A ground-state mean from energy bounds: a multi-spin Ising model in a transverse field on a graph of five sites and six bonds

Each site has a spin ½ with Pauli matrices X, Y, Z, and a string is a product of these. Enclose ⟨O⟩ in any ground state, for
  (a) H = −Z₁Z₂Z₃ − Z₂Z₃Z₄ − X₁ − X₂ − X₃ − X₄ − X₅
    O = X₁ + X₂ + X₃ + X₄ + X₅
  (b) H = −Z₁Z₂Z₃ − Z₂Z₃Z₄ − X₁ − 2X₂ − 2X₃ − X₄ − 2X₅
    O = X₁ + X₂ + X₃ + X₄ + X₅
  (c) H = Z₁Z₂Z₃ + Z₂Z₃Z₄ − 2X₁ − 2X₂ − 2X₃ − 2X₄ − 2X₅
    O = X₁ + X₂ + X₃ + X₄ + X₅

Bounds are rounded outwards (lower ones down, upper ones up). Percentages come from the rounded numbers as printed.

(a) For an upper bound, start from the state with X₁ = X₂ = X₃ = X₄ = X₅ = 1. With c = cos θ and s = sin θ, U = exp(iθG/2) has U†PU = cP + i·sPG if P anticommutes with G. Apply U in turn for
  G = Y₂Z₃Z₄, c₁ = 24/25, s₁ = 7/25
  G = Y₁Z₂Z₃, c₂ = 24/25, s₂ = 7/25
Only products of the fixed strings have nonzero means in the starting state, so ⟨Z₁Z₂Z₃⟩ = s₂ = 7/25, ⟨Z₂Z₃Z₄⟩ = s₁ = 7/25, ⟨X₁⟩ = c₂ = 24/25, ⟨X₂⟩ = ⟨X₃⟩ = c₁c₂ = 576/625, ⟨X₄⟩ = c₁ = 24/25, ⟨X₅⟩ = 1. This gives ⟨H⟩ = −7/25 − 7/25 − 24/25 − 576/625 − 576/625 − 24/25 − 1 = −5.3232.

If K = H + λO has ⟨K⟩ ≥ L in every state, then in a ground state λ⟨O⟩ is at least L minus the trial energy.

For λ = 1/2, K = −Z₁Z₂Z₃ − Z₂Z₃Z₄ − (1/2)X₁ − (1/2)X₂ − (1/2)X₃ − (1/2)X₄ − (1/2)X₅. On any set of mutually anticommuting strings P, Σ⟨P⟩² ≤ 1, because the operator Σ⟨P⟩P has the mean Σ⟨P⟩² and squares to that same number. These inequalities can be added with weights. The weighted sets
  3 × {Z₁Z₂Z₃, X₁}
  3 × {Z₁Z₂Z₃, X₂}
  3 × {Z₂Z₃Z₄, X₃}
  3 × {Z₂Z₃Z₄, X₄}
  2 × {X₅}
add up to 6⟨Z₁Z₂Z₃⟩² + 6⟨Z₂Z₃Z₄⟩² + 3⟨X₁⟩² + 3⟨X₂⟩² + 3⟨X₃⟩² + 3⟨X₄⟩² + 2⟨X₅⟩² ≤ 14. By Cauchy–Schwarz, with each squared coupling divided by its coefficient in that sum,
  ⟨K⟩² ≤ 14·(1/6 + 1/6 + (1/4)/3 + (1/4)/3 + (1/4)/3 + (1/4)/3 + (1/4)/2) = 133/12,
so ⟨O⟩ ≥ (−√(133/12) + 5.3232)/(1/2) ≥ 3.988.

For λ = −3/2, K = −Z₁Z₂Z₃ − Z₂Z₃Z₄ − (5/2)X₁ − (5/2)X₂ − (5/2)X₃ − (5/2)X₄ − (5/2)X₅. The weighted sets
  1 × {Z₁Z₂Z₃, X₁}
  1 × {Z₁Z₂Z₃, X₂}
  1 × {Z₂Z₃Z₄, X₃}
  1 × {Z₂Z₃Z₄, X₄}
  1 × {X₅}
add up to 2⟨Z₁Z₂Z₃⟩² + 2⟨Z₂Z₃Z₄⟩² + ⟨X₁⟩² + ⟨X₂⟩² + ⟨X₃⟩² + ⟨X₄⟩² + ⟨X₅⟩² ≤ 5. By Cauchy–Schwarz,
  ⟨K⟩² ≤ 5·(1/2 + 1/2 + (25/4)/1 + (25/4)/1 + (25/4)/1 + (25/4)/1 + (25/4)/1) = 645/4,
so ⟨O⟩ ≤ (√(645/4) − 5.3232)/(3/2) ≤ 4.917.

Hence 3.988 ≤ ⟨O⟩ ≤ 4.917, which is 9.3% of [−5, 5]. Numerically (uncertified) ⟨O⟩ ≈ 4.651.

(b) For an upper bound, start from the state with X₁ = X₂ = X₃ = X₄ = X₅ = 1. Apply U in turn for
  G = Z₁Z₂Y₃, c₁ = 40/41, s₁ = 9/41
  G = Z₂Z₃Y₄, c₂ = 40/41, s₂ = 9/41
Then ⟨Z₁Z₂Z₃⟩ = s₁ = 9/41, ⟨Z₂Z₃Z₄⟩ = s₂ = 9/41, ⟨X₁⟩ = c₁ = 40/41, ⟨X₂⟩ = ⟨X₃⟩ = c₁c₂ = 1600/1681, ⟨X₄⟩ = c₂ = 40/41, ⟨X₅⟩ = 1. This gives ⟨H⟩ = −9/41 − 9/41 − 40/41 − 2·(1600/1681) − 2·(1600/1681) − 40/41 − 2 ≤ −8.1975.

For λ = 1/2, K = −Z₁Z₂Z₃ − Z₂Z₃Z₄ − (1/2)X₁ − (3/2)X₂ − (3/2)X₃ − (1/2)X₄ − (3/2)X₅. The weighted sets
  1 × {Z₁Z₂Z₃, X₁}
  3 × {Z₁Z₂Z₃, X₂}
  3 × {Z₂Z₃Z₄, X₃}
  1 × {Z₂Z₃Z₄, X₄}
  3 × {X₅}
add up to 4⟨Z₁Z₂Z₃⟩² + 4⟨Z₂Z₃Z₄⟩² + ⟨X₁⟩² + 3⟨X₂⟩² + 3⟨X₃⟩² + ⟨X₄⟩² + 3⟨X₅⟩² ≤ 11. By Cauchy–Schwarz,
  ⟨K⟩² ≤ 11·(1/4 + 1/4 + (1/4)/1 + (9/4)/3 + (9/4)/3 + (1/4)/1 + (9/4)/3) = 143/4,
so ⟨O⟩ ≥ (−√(143/4) + 8.1975)/(1/2) ≥ 4.436.

For λ = −2, K = −Z₁Z₂Z₃ − Z₂Z₃Z₄ − 3X₁ − 4X₂ − 4X₃ − 3X₄ − 4X₅. The weighted sets
  3 × {Z₁Z₂Z₃, X₁}
  4 × {Z₁Z₂Z₃, X₂}
  4 × {Z₂Z₃Z₄, X₃}
  3 × {Z₂Z₃Z₄, X₄}
  4 × {X₅}
add up to 7⟨Z₁Z₂Z₃⟩² + 7⟨Z₂Z₃Z₄⟩² + 3⟨X₁⟩² + 4⟨X₂⟩² + 4⟨X₃⟩² + 3⟨X₄⟩² + 4⟨X₅⟩² ≤ 18. By Cauchy–Schwarz,
  ⟨K⟩² ≤ 18·(1/7 + 1/7 + 9/3 + 16/4 + 16/4 + 9/3 + 16/4) = 2304/7,
so ⟨O⟩ ≤ (√(2304/7) − 8.1975)/2 ≤ 4.973.

Hence 4.436 ≤ ⟨O⟩ ≤ 4.973, which is 5.4% of [−5, 5]. Numerically ⟨O⟩ ≈ 4.867.

(c) For an upper bound, start from the state with X₁ = X₂ = X₃ = X₄ = X₅ = 1. Apply U in turn for
  G = Z₁Z₂Y₃, c₁ = 40/41, s₁ = −9/41
  G = Z₂Z₃Y₄, c₂ = 40/41, s₂ = −9/41
Then ⟨Z₁Z₂Z₃⟩ = s₁ = −9/41, ⟨Z₂Z₃Z₄⟩ = s₂ = −9/41, ⟨X₁⟩ = c₁ = 40/41, ⟨X₂⟩ = ⟨X₃⟩ = c₁c₂ = 1600/1681, ⟨X₄⟩ = c₂ = 40/41, ⟨X₅⟩ = 1. This gives ⟨H⟩ = −9/41 − 9/41 − 2·(40/41) − 2·(1600/1681) − 2·(1600/1681) − 2·(40/41) − 2 ≤ −10.1487.

For λ = 1, K = Z₁Z₂Z₃ + Z₂Z₃Z₄ − X₁ − X₂ − X₃ − X₄ − X₅. The weighted sets
  1 × {Z₁Z₂Z₃, X₁}
  1 × {Z₁Z₂Z₃, X₂}
  1 × {Z₂Z₃Z₄, X₃}
  1 × {Z₂Z₃Z₄, X₄}
  1 × {X₅}
add up to 2⟨Z₁Z₂Z₃⟩² + 2⟨Z₂Z₃Z₄⟩² + ⟨X₁⟩² + ⟨X₂⟩² + ⟨X₃⟩² + ⟨X₄⟩² + ⟨X₅⟩² ≤ 5. By Cauchy–Schwarz,
  ⟨K⟩² ≤ 5·(1/2 + 1/2 + 1 + 1 + 1 + 1 + 1) = 30,
so ⟨O⟩ ≥ (−√30 + 10.1487) ≥ 4.671.

For λ = −4, K = Z₁Z₂Z₃ + Z₂Z₃Z₄ − 6X₁ − 6X₂ − 6X₃ − 6X₄ − 6X₅. The weighted sets
  1 × {Z₁Z₂Z₃, X₁}
  1 × {Z₁Z₂Z₃, X₂}
  1 × {Z₂Z₃Z₄, X₃}
  1 × {Z₂Z₃Z₄, X₄}
  1 × {X₅}
add up to 2⟨Z₁Z₂Z₃⟩² + 2⟨Z₂Z₃Z₄⟩² + ⟨X₁⟩² + ⟨X₂⟩² + ⟨X₃⟩² + ⟨X₄⟩² + ⟨X₅⟩² ≤ 5. By Cauchy–Schwarz,
  ⟨K⟩² ≤ 5·(1/2 + 1/2 + 36 + 36 + 36 + 36 + 36) = 905,
so ⟨O⟩ ≤ (√905 − 10.1487)/4 ≤ 4.984.

Hence 4.671 ≤ ⟨O⟩ ≤ 4.984, which is 3.1% of [−5, 5]. Numerically ⟨O⟩ ≈ 4.915.